Searching for the best lower bound from a fixed number of operators: two C–H σ bonds and one unpaired electron of H₃C···H···N=CH₂ with H1 1.09 Å from C2 and 2.31 Å from N

The reacting complex H₃C···H···N=CH₂, with H1 1.09 Å from C2 and 2.31 Å from N, in a straight line. Bond lengths in Å: C2–H5 1.08. We keep 5 electrons in 5 localized ROHF/6-31G* orbitals of the doublet, and freeze the other 20. Filled in the mean field: 1 = σ(C2–H5), 2 = σ(H1–C2). Half filled: 3 = p(N). Empty: 4 = σ*(C2–H5), 5 = σ*(H1–C2).

Let a_p and b_p remove an up and a down electron from orbital p, and E_pq = a_p†a_q + b_p†b_q. Then H = Σ h_pq E_pq + ½ Σ (pq|rs) (E_pq E_rs − δ_qr E_ps) is defined by these rounded integrals, with h_pq = h_qp and (pq|rs) = (qp|rs) = (rs|pq). Any others are set to zero. That can drop small repulsion integrals. With that and the rounding, this H is only a model of the active space. Energies are in millihartree.
h11 = −2264, h22 = −2316, h33 = −1156, h44 = −1399, h55 = −1443, h12 = −144, h13 = −1, h14 = −172, h15 = 66, h23 = −40, h24 = −57, h25 = 120, h34 = −5, h35 = 65, h45 = 35
(11|11) = 688, (11|22) = 405, (11|33) = 143, (11|44) = 633, (11|55) = 411, (22|22) = 687, (22|33) = 203, (22|44) = 415, (22|55) = 634, (33|33) = 634, (33|44) = 143, (33|55) = 216, (44|44) = 632, (44|55) = 420, (55|55) = 636
(12|12) = 17, (14|14) = 155, (15|15) = 19, (24|24) = 20, (25|25) = 155, (35|35) = 6, (45|45) = 20
(11|12) = 19, (11|14) = −8, (11|15) = −11, (11|23) = 17, (11|24) = 28, (11|25) = −91, (11|35) = −18, (11|45) = −7, (22|12) = 20, (22|14) = 93, (22|15) = −28, (22|23) = 25, (22|24) = 10, (22|25) = 10, (22|35) = −20, (22|45) = −7, (33|14) = 10, (33|15) = −6, (33|23) = −19, (33|25) = 34, (33|35) = 37, (44|12) = 13, (44|14) = −14, (44|15) = −6, (44|23) = 18, (44|24) = 20, (44|25) = −96, (44|35) = −18, (55|12) = 13, (55|14) = 97, (55|15) = −21, (55|23) = 20, (55|24) = 5, (55|25) = 24, (55|35) = −20
(12|14) = 7, (12|15) = −16, (12|24) = 16, (12|25) = −7, (12|45) = −14, (14|23) = 6, (14|25) = −38, (14|35) = −6, (15|24) = −14, (15|45) = 17, (23|25) = −9, (24|45) = −17, (25|35) = 6

E₀ is the lowest energy of this finite-basis H for 5 electrons with total spin 1/2. ⟨H⟩ is linear in the moments γ_pq = ⟨E_pq⟩ and Γ(pq|rs) = ⟨E_pq E_rs⟩ − δ_qr γ_ps, the spin-free one- and two-electron reduced density matrices (RDMs). As H is real, we can take the state to be real, with γ_pq = γ_qp and Γ(pq|rs) = Γ(rs|pq) = Γ(qp|sr). Minimizing ⟨H⟩ over all values of the moments that meet a chosen set of necessary conditions is a semidefinite program, and gives a lower bound (the variational 2-RDM method, or bootstrap).

Our operators are the excitations E_pq, the triplet excitations M_pq = √6 b_p†a_q, the singlet pairs S_pq = b_q a_p + b_p a_q, the triplet pairs T_pq = √6 a_q a_p, the hole pairs S† and T†, and c_p = √2 a_p and c†. The square roots only clear fractions. Averaging a state over all directions of its spin leaves γ and Γ unchanged, so we always do so, for trial states too. Then γ and Γ determine the averages of our operators' products. Normal ordering gives
⟨E_pq†E_rs⟩ = δ_pr γ_qs + Γ(qp|rs)
⟨M_pq†M_rs⟩ = 3δ_pr γ_qs − Γ(qp|rs) − 2Γ(qs|rp)
⟨S_pq†S_rs⟩ = Γ(pr|qs) + Γ(ps|qr)
For holes, add 2δ_pq w_rs + 2δ_rs w_pq − δ_ps w_rq − δ_rq w_ps to each Γ(pq|rs), where w = δ − γ.

The N-representability conditions that we impose are:
- Sum rules, two for the number of electrons and one for the total spin: Σ γ_pp = 5, Σ_r Γ(pq|rr) = 4γ_pq and Σ Γ(pq|qp) = −4.
- Box bounds: 0 ≤ γ_pp ≤ 2, 0 ≤ Γ(pp|qq) ≤ 4, and any other γ is within ±1 and Γ within ±2.
- ⟨A†A⟩ ≥ 0 for each single operator A above.
- The square O†O has ⟨O†O⟩ ≥ 0 for every real combination O of the operators in a chosen basis, so that their moment matrix ⟨A†B⟩ is positive semidefinite. It has a block for each type of operator, and the constant 1 counts as type E. Complete blocks give the P (S, T), Q (S†, T†) and G (E, M) conditions.

This H is small enough to diagonalize, so we do that first. To make a trial state, we take the main kets of the exact lowest state, and optimize and round their amplitudes. This trial state, which we don't normalize, gives an upper bound. In its kets, pq creates the singlet pair a_p†b_q† + a_q†b_p†, pp creates a_p†b_p†, and a lone p creates a_p†.
ψ = 500|11 22 3⟩ − 45|22 44 3⟩ − 44|11 55 3⟩ − 6|12 45 3⟩ − 4|11 33 5⟩ − 4|11 44 3⟩ + 4|14 25 3⟩ − 4|22 55 3⟩ + 4|44 55 3⟩ − 3|12 44 3⟩ − 2|12 55 3⟩ + 2|14 33 2⟩
Its energy is U ≈ −6693.088, and its correlation energy, counted from its first ket, is 30. The orbitals hold 1.98, 1.98, 1.00, 0.02 and 0.02 electrons. By the gap we mean U minus the lower bound, and by a gain or loss a rise or fall of the lower bound. We also solve with complete blocks beforehand, and use that bound and E₀ to judge our progress and decide when to stop.

We start with the operators that come nearest to annihilating ψ, those whose ⟨A†A⟩ in ψ is under 0.5 times its average over all states with this number and spin:
Block E: all but the constant, E11, E22, E31, E32, E33, E41, E42, E43, E51, E52 and E53
Block M: all but M31, M32, M33, M41, M42, M43, M51, M52 and M53
Block S: all but S11, S12, S13, S22 and S23
Block S†: all but S34†, S35†, S44†, S45† and S55†
Block T: all but T12, T13 and T23
Block T†: all but T34†, T35† and T45†
Block c: c4, c5
Block c†: c1†, c2†
The bound is then −7701.

We may add 10 operators, and want the smallest gap. We first choose them greedily. At each step we look for single operators or small groups that would rule out the current minimizer, and shortlist them, mainly by cheap estimates that use ψ. We try each candidate by solving again, and keep the one that raises the bound most per operator. Those that we show or work through are picked afterwards: the winner, and a sample that favours large gains and violations. Choices are made before rounding, and ties or very near ties are broken arbitrarily. Gains, losses and computed bounds follow from the rounded gaps, so a very small gain or loss shows as zero. Moments, matrix entries, weights and other diagnostics are each rounded from unrounded values, so they can disagree in the last digits, or show as zero when small. Numbers are computed in floating point unless they are called proved. Proved bounds are rounded outwards, and the windows between them come from the printed numbers, as do percentages. By the minimizer we mean the optimal moments, taken near their analytic centre if they aren't unique.

In tables, O combines the new operators, and perhaps some already in the basis, so that its square has a negative average at the minimizer.

Steps 1 to 4, showing only what we keep:
step | gap | add | O | ⟨O†O⟩ | in ψ | gain
1 | 1008 | E52 | E14 + E23 − E52 | −6.0 | 1.9 | 499
2 | 509 | M41 | M14 − 0.6 M41 | −5.0 | 1.5 | 325
3 | 184.3 | M42 | M24 − 0.6 M42 | −5.1 | 2.1 | 61.9
4 | 122.4 | M51 | M15 − 0.6 M51 | −5.1 | 2.1 | 59.1

The dual solution is a certificate: it writes ⟨H⟩ as the bound plus nonnegative terms, such as weighted squares. A term's slack is its value in ψ, so the slacks add up to the gap and show where the bound, or ψ, falls short. In a tight certificate, an operator's square can therefore have a large weight only if the operator nearly annihilates ψ. A certificate's split into squares isn't unique, so squares that we quote in different places can come from different splits.

Step 5. The gap is 63.3. We try 36 candidates, and show 11.
Terms with most slack, taking at most one from each block: the square of E25 − 0.25 E14 − 0.24 E44 + 0.24 E52 + … with weight 321 has 16; the square of M14 − 0.21 M41 − 0.16 M25 − 0.07 M55 + … with weight 123 has 10; 5.0(2 − Γ(22|34)) has 10.
(a) The minimizer has Γ(13|33) = 1.00 (0.00 in ψ; coefficient 0 in ⟨H⟩) and γ35 = 0.99 (0.00 in ψ; coefficient 130 in ⟨H⟩, counting every term with this moment). For A = M13, B = M33 and C = M35,
⟨A†A⟩ = 3γ33 − 2Γ(11|33) − Γ(13|31) = 0.07
⟨A†B⟩ = −3Γ(13|33) = −3.00, ⟨B†B⟩ = 3γ33 − 3Γ(33|33) = 2.99
⟨A†C⟩ = −3Γ(13|53) = 0.00, ⟨B†C⟩ = 3γ35 − 3Γ(33|35) = 3.03, ⟨C†C⟩ = 3γ55 − 2Γ(33|55) − Γ(35|53) = 0.04
So O = A + B − C has ⟨O†O⟩ = −9.0, against 3.1 in ψ.
Adding M33 gains 15.3.
(b) The minimizer has Γ(13|33) = 1.00 (0.00 in ψ; coefficient 0 in ⟨H⟩), Γ(11|33) = 1.96, Γ(13|31) = −0.99 and Γ(33|33) = 0.01. For O = S33 − 0.8 S13,
⟨O†O⟩ = 2Γ(33|33) + 0.64[Γ(11|33) + Γ(13|31)] − 3.2Γ(13|33) = 0.02 + 0.62 − 3.20 = −2.56, against 0.63 in ψ.
Adding S13 gains 15.8.
(c) The minimizer has Γ(14|35) = 0.54 (0.00 in ψ; coefficient −12 in ⟨H⟩), Γ(14|23) = −0.47 (−0.01 in ψ; coefficient 12 in ⟨H⟩), γ11 = 1.93, γ33 = 1.00, γ55 = 0.06, Γ(14|41) = 0.00, Γ(23|32) = −0.92, Γ(23|53) = 0.00 and Γ(35|53) = 0.04. For O = E23 − E35 + 0.5 E41,
⟨O†O⟩ = [γ33 + Γ(23|32)] + [γ55 + Γ(35|53)] + 0.25[γ11 + Γ(14|41)] − 2Γ(23|53) + Γ(14|23) − Γ(14|35) = 0.08 + 0.10 + 0.48 + 0.00 − 0.47 − 0.54 = −0.35, against 0.50 in ψ.
Adding E41 gains 10.1.
Gains from other candidates: E43 → 15.4; E53 → 14.5; M43 → 15.7; M52 → 8.6; S34† → 11.9; T13 → 14.6; T23 → 11.6; c3† → 1.4.
We keep S13, which takes a singlet pair from σ(C2–H5) and p(N). The new certificate has S13 in the square of S14 + 0.4 S15 − 0.28 S24 + 0.2 S45 − 0.06 S13 + …, with weight 86, and its cross terms with S13 supply −2.0 of the coefficient −12 of Γ(14|35) in ⟨H⟩.

Step 6. The gap is 47.5. We try 34 candidates.
The off-diagonal moments that lower the minimizer's energy most, relative to ψ, are Γ(25|25) = −0.44 (−0.17 in ψ; coefficient 155 in ⟨H⟩), Γ(14|14) = −0.37 (−0.18 in ψ; coefficient 155 in ⟨H⟩) and Γ(11|25) = 0.12 (0.00 in ψ; coefficient −182 in ⟨H⟩).
As a check, we then solve for each operator not yet in block E, with these gains: the constant → 0.1; E11 → 0.3; E22 → 0.2; E31 → 0.9; E32 → 1.6; E33 → 0.0; E41 → 9.9; E42 → 1.3; E43 → 2.0; E51 → 0.9; E53 → 1.3.
And for each not yet in block M: M31 → 1.7; M32 → 0.4; M33 → 0.1; M43 → 1.8; M52 → 8.5; M53 → 0.6.
And for each not yet in block S: S11 → 4.2; S12 → 0.0; S22 → 8.6; S23 → 0.0.
And for each not yet in block S†: S34† → 0.2; S35† → 0.4; S44† → 5.2; S45† → 0.1; S55† → 10.3.
And for each not yet in block T: T12 → 0.0; T13 → 1.0; T23 → 0.1.
And for each not yet in block T†: T34† → 0.5; T35† → 0.0; T45† → 0.0.
The best of these is also the best of our candidates. We keep S55†, which puts a singlet pair into σ*(H1–C2). To see why S22† and S55† go together, note that S22†|11 55 3⟩ = S55†|11 22 3⟩. These kets have amplitudes −44 and 500 in ψ, so they cancel in S22† + 0.088 S55†. Its square averages to 0.00051 in ψ, against 0.031 for S22† alone. The new certificate has S55† in the square of S22† + 0.16 S55† + 0.1 S23† − 0.1 S15† + …, with weight 96, and its cross terms with S55† supply 61 of the coefficient 155 of Γ(25|25) in ⟨H⟩.

If a square averages to −v at the minimizer, forcing it up to zero should raise the bound by about kv²/2, where k is its stiffness. A new operator often gains more than that, since it allows other squares too. One extra solve gives the stiffness of every square: 1/k = gᵀ(∇²Φ)⁻¹g, where g is the gradient of that average with respect to the independent moments, and Φ = −μ Σ log det is the interior-point solver's barrier, summed over the blocks and scalar inequalities, at the central path's point with μ = gap/200. These estimates can be a poor guide, so we leave them out at steps where box bounds account for much of the gap.

Step 7. The gap is 37.2. We try 33 candidates, and show 9.
Slack in each block or other part of the certificate, leaving out any that rounds to zero: E 10.0, M 21.2, S 1.2, S† 3.4, T 0.6, T† 0.8.
The minimizer has Γ(25|25) = −0.30 (−0.17 in ψ; coefficient 155 in ⟨H⟩), Γ(22|22) = 1.94, Γ(23|25) = 0.09, Γ(33|55) = 0.04, Γ(35|53) = 0.04, Γ(35|55) = 0.013 and Γ(55|55) = 0.024. For O = S55 − 0.4 S35 + 0.2 S22,
⟨O†O⟩ = 2Γ(55|55) + 0.16[Γ(33|55) + Γ(35|53)] + 0.08Γ(22|22) − 1.6Γ(35|55) + 0.8Γ(25|25) − 0.32Γ(23|25) = 0.048 + 0.013 + 0.155 − 0.021 − 0.240 − 0.029 = −0.074, against 0.050 in ψ.
Adding S22 would give the enlarged matrix the lowest eigenvalue −0.091, whose eigenvector's square has stiffness 220, which suggests a gain of 0.9. It gains 2.5.
Other candidates:
add | lowest eigenvector of the enlarged matrix | eigenvalue −v | eigenvector's square in ψ | k | kv²/2 | gain
E41 | 0.6 E35 − 0.5 E23 − 0.5 E14 − 0.3 E41 + … | −0.23 | 0.18 | 200 | 5.3 | 11.0
E43 | 0.9 E15 + 0.3 E43 + 0.3 E13 + 0.1 E12 + … | −0.14 | 0.12 | 74 | 0.7 | 1.8
M52 | 0.7 M25 − 0.5 M14 − 0.3 M23 − 0.2 M52 + … | −0.10 | 0.065 | 220 | 1.1 | 2.3
S11 | S44 + 0.2 S11 + 0.1 S55 − 0.07 S25 + … | −0.10 | 0.039 | 480 | 2.4 | 3.1
S44† | S11† + 0.2 S44† + 0.05 S22† − 0.04 S14† + … | −0.13 | 0.036 | 1000 | 8.5 | 4.6
T12 | 0.6 T35 + 0.5 T14 − 0.5 T34 + 0.09 T12 + … | −0.013 | 0.064 | 150 | <0.1 | 0.1
T13 | 0.9 T45 − 0.3 T13 + 0.2 T15 − 0.1 T34 + … | −0.20 | 0.25 | 30 | 0.6 | 0.8
T45† | 0.6 T13† + 0.6 T25† − 0.5 T23† − 0.1 T45† + … | −0.013 | 0.081 | 130 | <0.1 | 0.1
We keep E41, which moves an electron from σ(C2–H5) to σ*(C2–H5). Note that E14|22 44 3⟩ = E41|11 22 3⟩. These kets have amplitudes −45 and 500 in ψ, so they cancel in E14 + 0.09 E41. Its square averages to 0.0017 in ψ, against 0.018 for E14 alone. The new certificate has E41 in the square of E14 − 0.9 E25 + 0.47 E55 + 0.22 E41 + …, with weight 78, and its cross terms with E41 supply −30 of the coefficient −76 of Γ(14|25) in ⟨H⟩.

Step 8. The gap is 26.20. We try 35 candidates, and show 10.
(a) The minimizer has Γ(24|42) = −0.049 (−0.017 in ψ; coefficient 20 in ⟨H⟩), Γ(23|24) = 0.142 (0.00 in ψ; coefficient 0 in ⟨H⟩), γ22 = 1.95, γ44 = 0.058 and Γ(23|32) = −0.94. For O = E24 − 0.1 E32,
⟨O†O⟩ = [γ44 + Γ(24|42)] + 0.01[γ22 + Γ(23|32)] − 0.2Γ(23|24) = 0.0090 + 0.0101 − 0.0284 = −0.0093, against 0.010 in ψ.
Adding E32 would give eigenvalue −0.065 and stiffness 7.3, so we expect 0.02. It gains 1.02. The new minimizer satisfies this square mainly by moving Γ(23|24) from 0.14 to −0.01.
(b) The minimizer has Γ(11|11) = 1.883 (1.98 in ψ), Γ(14|14) = −0.33 (−0.18 in ψ; coefficient 155 in ⟨H⟩), γ11 = 1.941 and Γ(44|44) = 0.01. For O = S11† + 0.2 S44†,
⟨O†O⟩ = [4 − 4γ11 + 2Γ(11|11)] + 0.04[4 − 4γ44 + 2Γ(44|44)] + 0.8Γ(14|14) = 0.002 + 0.152 − 0.264 = −0.110, against 0.048 in ψ.
Adding S44† would give eigenvalue −0.11 and stiffness 1200, so we expect 7.3. It gains 5.60.
(c) The minimizer has Γ(44|55) = 0.06 (0.00 in ψ) and Γ(22|44) = 0.09 (0.03 in ψ). For A = E44, B = E11, C = E22 and D = E55,
⟨A†A⟩ = γ44 + Γ(44|44) = 0.06
⟨A†B⟩ = Γ(11|44) = 0.001, ⟨B†B⟩ = γ11 + Γ(11|11) = 3.82
⟨A†C⟩ = Γ(22|44) = 0.092, ⟨B†C⟩ = Γ(11|22) = 3.84, ⟨C†C⟩ = γ22 + Γ(22|22) = 3.90
⟨A†D⟩ = Γ(44|55) = 0.064, ⟨B†D⟩ = Γ(11|55) = 0.06, ⟨C†D⟩ = Γ(22|55) = 0.00, ⟨D†D⟩ = γ55 + Γ(55|55) = 0.07
So O = A + 0.8B − 0.8C − 0.8D has ⟨O†O⟩ = −0.19, against 0.003 in ψ.
Adding E11 and E22 would give eigenvalue −0.076 and stiffness 2100, so we expect 6.1. They gain 13.79, and separately they gain 0.46 and 0.22.
Gains from other candidates: E11 and E33 → 11.71; E33 → 0.16; E42 → 1.12; E43 → 0.18; M52 → 3.69; S23 → 0.01; T35† → 0.00.
We keep E11 and E22. The sum E22 + E55 counts the electrons in σ(H1–C2) and σ*(H1–C2) together, and that number fluctuates much less than its parts: its variance is 0.00070 in ψ, against 0.032 for E22 alone. The new certificate has E22 in the square of E25 − 0.81 E44 + 0.81 E22 + 0.77 E55 + …, with weight 106.

Step 9. The gap is 12.41. We try 28 candidates, and show 10.
Slack by part: E 3.3, M 5.5, S 1.8, S† 1.6, T 0.1, T† 0.1.
(a) The minimizer has γ35 = 0.06 (0.00 in ψ; coefficient 130 in ⟨H⟩) and γ33 = 1.004 (1.000 in ψ). For A = S33† and B = S35†,
⟨A†A⟩ = 4 − 4γ33 + 2Γ(33|33) = 0.000
⟨A†B⟩ = −2γ35 + 2Γ(33|35) = −0.14, ⟨B†B⟩ = 2 − γ33 − γ55 + Γ(33|55) + Γ(35|53) = 0.99
So O = A + 0.1B has ⟨O†O⟩ = −0.018, against 0.010 in ψ.
Adding S35† would give eigenvalue −0.076 and stiffness 16, so we expect 0.05. It gains 0.54.
(b) The minimizer has Γ(15|23) = 0.21 (0.00 in ψ; coefficient 0 in ⟨H⟩) and Γ(25|25) = −0.23 (−0.17 in ψ; coefficient 155 in ⟨H⟩). For A = M25, B = M13 and C = M52,
⟨A†A⟩ = 3γ55 − 2Γ(22|55) − Γ(25|52) = 0.04
⟨A†B⟩ = −2Γ(12|53) − Γ(13|52) = 0.000, ⟨B†B⟩ = 3γ33 − 2Γ(11|33) − Γ(13|31) = 0.03
⟨A†C⟩ = −3Γ(25|25) = 0.68, ⟨B†C⟩ = −Γ(13|25) − 2Γ(15|23) = −0.39, ⟨C†C⟩ = 3γ22 − 2Γ(22|55) − Γ(25|52) = 5.87
So O = A − 0.7B − 0.2C has ⟨O†O⟩ = −0.092, against 0.089 in ψ.
Adding M52 would give eigenvalue −0.11 and stiffness 22, so we expect 0.13. It gains 4.49.
(c) The minimizer has Γ(35|55) = 0.010 (−0.001 in ψ; coefficient −40 in ⟨H⟩), Γ(23|25) = 0.10 (0.01 in ψ; coefficient −18 in ⟨H⟩), Γ(25|25) = −0.23 (−0.17 in ψ; coefficient 155 in ⟨H⟩), Γ(22|22) = 1.96, Γ(33|55) = 0.02, Γ(35|53) = 0.01 and Γ(55|55) = 0.010. For O = S55 − 0.6 S35 + 0.1 S22,
⟨O†O⟩ = 2Γ(55|55) + 0.36[Γ(33|55) + Γ(35|53)] + 0.02Γ(22|22) − 2.4Γ(35|55) + 0.4Γ(25|25) − 0.24Γ(23|25) = 0.020 + 0.011 + 0.039 − 0.024 − 0.092 − 0.024 = −0.070, against 0.0038 in ψ.
Adding S22 would give eigenvalue −0.069 and stiffness 690, so we expect 1.6. It gains 2.39.
Gains from other candidates: the constant → 3.38; E33 → 3.38; E42 → 0.60; M43 → 0.18; M53 → 0.13; S44† → 2.05; T23 → 0.00.
We keep M52, which moves an electron from σ(H1–C2) to σ*(H1–C2) and flips its spin. Note that M25|11 55 3⟩ = −M52|11 22 3⟩. These kets have amplitudes −44 and 500 in ψ, so they cancel in M25 − 0.088 M52. Its square averages to 0.0011 in ψ, against 0.047 for M25 alone. The new certificate has M52 in the square of M25 + 0.35 M55 + 0.28 M22 − 0.11 M52 + …, with weight 102, and its cross terms with M52 supply 66 of the coefficient 155 of Γ(25|25) in ⟨H⟩.

With 10 operators added, the bound is −6701.01 and the gap is 7.92.

Later choices can make earlier ones redundant, so we next try swaps. We take out each of the added operators in turn, try up to 20 likely others in its place, and list the best of them. For up to seven rounds we make the best swap, unless it gains very little. After the first round, a table may show only the best swap and a random sample of the others.

Swap 1. The gap is 7.92.
Slack by part: E 2.0, M 3.5, S 1.2, S† 1.1, T† 0.1.
Terms with most slack: the square of M24 − 0.77 M15 + 0.3 M14 − 0.25 M44 + … with weight 33 has 1.4; the square of E14 − 0.62 E25 + 0.39 E55 + 0.39 E23 + … with weight 102 has 0.8.
Off the diagonal, the energy is lowered most by Γ(22|35) = 0.20 (0.00 in ψ; coefficient −40 in ⟨H⟩), Γ(11|35) = 0.18 (0.00 in ψ; coefficient −36 in ⟨H⟩), γ23 = 0.07 (0.00 in ψ; coefficient −80 in ⟨H⟩) and Γ(25|25) = −0.200 (−0.174 in ψ; coefficient 155 in ⟨H⟩).
take out | gap without it | put in | gap then
E11 | 22.33 | S44† | 16.71
E22 | 22.06 | 1 | 10.14
E41 | 19.86 | E32 | 16.50
E52 | 15.94 | 1 | 12.41
M41 | 20.15 | S44† | 9.32
M42 | 45.9 | S44† | 6.16
M51 | 9.22 | S44† | 6.00
M52 | 12.41 | 1 | 9.03
S13 | 8.74 | S44† | 6.29
S55† | 8.66 | S44† | 7.46
Without M51, the minimizer has Γ(15|15) = −0.18 (−0.02 in ψ; coefficient 19 in ⟨H⟩) and Γ(24|24) = −0.16 (−0.02 in ψ; coefficient 20 in ⟨H⟩). For A = S11†, B = S22†, C = S44† and D = S55†,
⟨A†A⟩ = 4 − 4γ11 + 2Γ(11|11) = 0.041
⟨A†B⟩ = 2Γ(12|12) = 0.028, ⟨B†B⟩ = 4 − 4γ22 + 2Γ(22|22) = 0.05
⟨A†C⟩ = 2Γ(14|14) = −0.41, ⟨B†C⟩ = 2Γ(24|24) = −0.31, ⟨C†C⟩ = 4 − 4γ44 + 2Γ(44|44) = 3.94
⟨A†D⟩ = 2Γ(15|15) = −0.36, ⟨B†D⟩ = 2Γ(25|25) = −0.38, ⟨C†D⟩ = 2Γ(45|45) = −0.01, ⟨D†D⟩ = 4 − 4γ55 + 2Γ(55|55) = 3.94
So O = A + 0.8B + 0.2C + 0.2D has ⟨O†O⟩ = −0.10, against 0.10 in ψ.
We swap M51 for S44†.

Swap 2. The gap is 6.00.
take out | gap without it | put in | gap then
E11 | 16.87 | E33 | 10.29
E22 | 16.62 | 1 | 8.37
E41 | 22.54 | E53 | 17.26
E52 | 15.43 | 1 | 12.71
M41 | 9.70 | S45† | 8.18
S13 | 6.60 | E53 | 5.05
Without S13, the minimizer has Γ(14|35) = 0.186 (0.00 in ψ; coefficient −12 in ⟨H⟩), γ11 = 1.98, γ33 = 1.00, γ44 = 0.020, Γ(14|14) = −0.19, Γ(14|41) = 0.000, Γ(14|53) = −0.02 and Γ(35|53) = 0.00. For O = E14 − 0.2 E53 + 0.1 E41,
⟨O†O⟩ = [γ44 + Γ(14|41)] + 0.04[γ33 + Γ(35|53)] + 0.01[γ11 + Γ(14|41)] − 0.4Γ(14|35) + 0.2Γ(14|14) − 0.04Γ(14|53) = 0.020 + 0.040 + 0.020 − 0.074 − 0.038 + 0.001 = −0.031, against 0.042 in ψ.
We swap S13 for E53.

Swap 3. The gap is 5.05.
Terms with most slack: the square of E21 − 0.91 E54 + 0.6 E25 − 0.5 E14 + … with weight 40 has 1.0; the square of M11 − 0.91 M22 − 0.57 M55 − 0.32 M14 + … with weight 28 has 0.40.
Off the diagonal, the energy is lowered most by Γ(11|25) = 0.017 (0.000 in ψ; coefficient −182 in ⟨H⟩), Γ(25|25) = −0.192 (−0.174 in ψ; coefficient 155 in ⟨H⟩) and Γ(22|35) = 0.06 (0.00 in ψ; coefficient −40 in ⟨H⟩).
take out | gap without it | put in | gap then
M41 | 8.60 | S45† | 6.71
M42 | 5.25 | E32 | 3.66
M52 | 9.89 | E32 | 8.15
S44† | 7.84 | E32 | 6.45
S55† | 43.1 | M51 | 6.80
Without M42, the minimizer has Γ(14|23) = −0.187 (−0.01 in ψ; coefficient 12 in ⟨H⟩), γ11 = 1.98, γ22 = 1.98, γ44 = 0.019, Γ(14|14) = −0.19, Γ(14|32) = 0.02, Γ(14|41) = 0.000 and Γ(23|32) = −0.98. For O = E14 + 0.2 E32 + 0.1 E41,
⟨O†O⟩ = [γ44 + Γ(14|41)] + 0.04[γ22 + Γ(23|32)] + 0.01[γ11 + Γ(14|41)] + 0.4Γ(14|23) + 0.2Γ(14|14) + 0.04Γ(14|32) = 0.019 + 0.040 + 0.020 − 0.075 − 0.038 + 0.001 = −0.033, against 0.038 in ψ.
We swap M42 for E32.

Swap 4. The gap is 3.66.
Off the diagonal, the energy is lowered most by Γ(11|25) = 0.016 (0.000 in ψ; coefficient −182 in ⟨H⟩), Γ(22|35) = 0.06 (0.00 in ψ; coefficient −40 in ⟨H⟩) and Γ(11|35) = 0.05 (0.00 in ψ; coefficient −36 in ⟨H⟩).
take out | gap without it | put in | gap then
E11 | 14.82 | E33 | 8.71
E22 | 14.63 | 1 | 6.38
E32 | 5.25 | S22 | 4.64
E41 | 14.05 | M42 | 12.91
E52 | 13.82 | M42 | 12.76
E53 | 6.37 | T13 | 4.62
M41 | 7.70 | S45† | 5.60
M52 | 8.40 | S45† | 6.80
S44† | 44.6 | E42 | 6.41
S55† | 42.6 | E51 | 6.05
These swaps would gain very little, if anything, so we stop.

A greedy search favours the blocks that it has already opened. So for each block that lacks more than 5 operators at the start, we also try filling it first, and using the others only once it stops gaining. In both stages we undo any last steps that gain little per operator. These are the operators picked, with the gap after each:
Block E first: E52 → 509; E41 → 187.4; E42 → 96.1; E51 → 58.3; E43 → 43.5; E11, E32 and E33 → 33.2; the constant → 29.89; E53 → 28.65.
Block M first: M52 → 566; M41 → 301; M42 → 142.7; M51 → 77.1; M43 → 60.0; M31 → 52.5; M53 → 50.6; M32 → 49.7; E52 → 31.6; S44† → 24.73.
We also try a beam search, with a tighter shortlist. It extends each basis by only its most promising candidates, and keeps the best four such bases of each size, counting those with equal gaps as one. It picks these, with the gap after each: E41 → 526; M52 → 135.1; S44† → 86.9; S55† → 45.7; E33 → 30.4; E11 and E52 → 14.96; the constant → 9.56; M41 → 5.73; E43 → 4.70.

We can also work downwards, by completing blocks and then repeatedly dropping the new operators that the certificate needs least, until few enough are left:
blocks completed | new operators | gap with them all | left after pruning | gap
all | 43 | 1.375 | E11, E22, E32, E41, E52, E53, M41, M52, S44†, S55† | 3.66
We also try completing block E, but even that doesn't beat the greedy choice, so we don't prune it.

The best choice that we kept is E11, E22, E32, E41, E52, E53, M41, M52, S44† and S55†, with a gap of 3.66 against the greedy 7.92. It has 7 operators in common with the greedy choice.

Completing every block, which gives all of P, Q and G, would leave a gap of 1.375. Adding the T1 and T2 conditions as well, ⟨O†O + OO†⟩ ≥ 0 for every cubic O, would leave 0.177.

The sum-of-squares certificate for the conditions that we chose, rounded to rational numbers and verified in exact arithmetic, proves E₀ ≥ −6696.75. These are some of its main squares:
weight | operator | slack
409 | E25 − 0.28 E44 − 0.26 E11 + 0.25 E22 + … | 0.27
356 | E14 + 0.25 E55 + 0.25 E22 − 0.24 E11 + … | 0.20
95 | S11† + 0.28 S22† + 0.11 S44† + 0.07 S12† + … | 0.21
78 | M25 + 0.59 M22 + 0.52 M55 − 0.32 M14 + … | 0.18
60 | E21 − 0.77 E54 − 0.74 E12 − 0.69 E55 + … | 1.20
57 | M14 + 0.17 M22 − 0.13 M44 + 0.11 M55 + … | 0.06
The sum E11 + E44 counts the electrons in σ(C2–H5) and σ*(C2–H5) together, and that number fluctuates much less than its parts: its variance is 0.00061 in ψ, against 0.034 for E44 alone.

With the trial state, we have proved −6696.75 ≤ E₀ ≤ −6693.08, a window of 3.67, or 12% of ψ's correlation energy. Our earlier diagonalization gave E₀ ≈ −6693.25, so the lower bound is off by 3.50 and the upper by 0.17.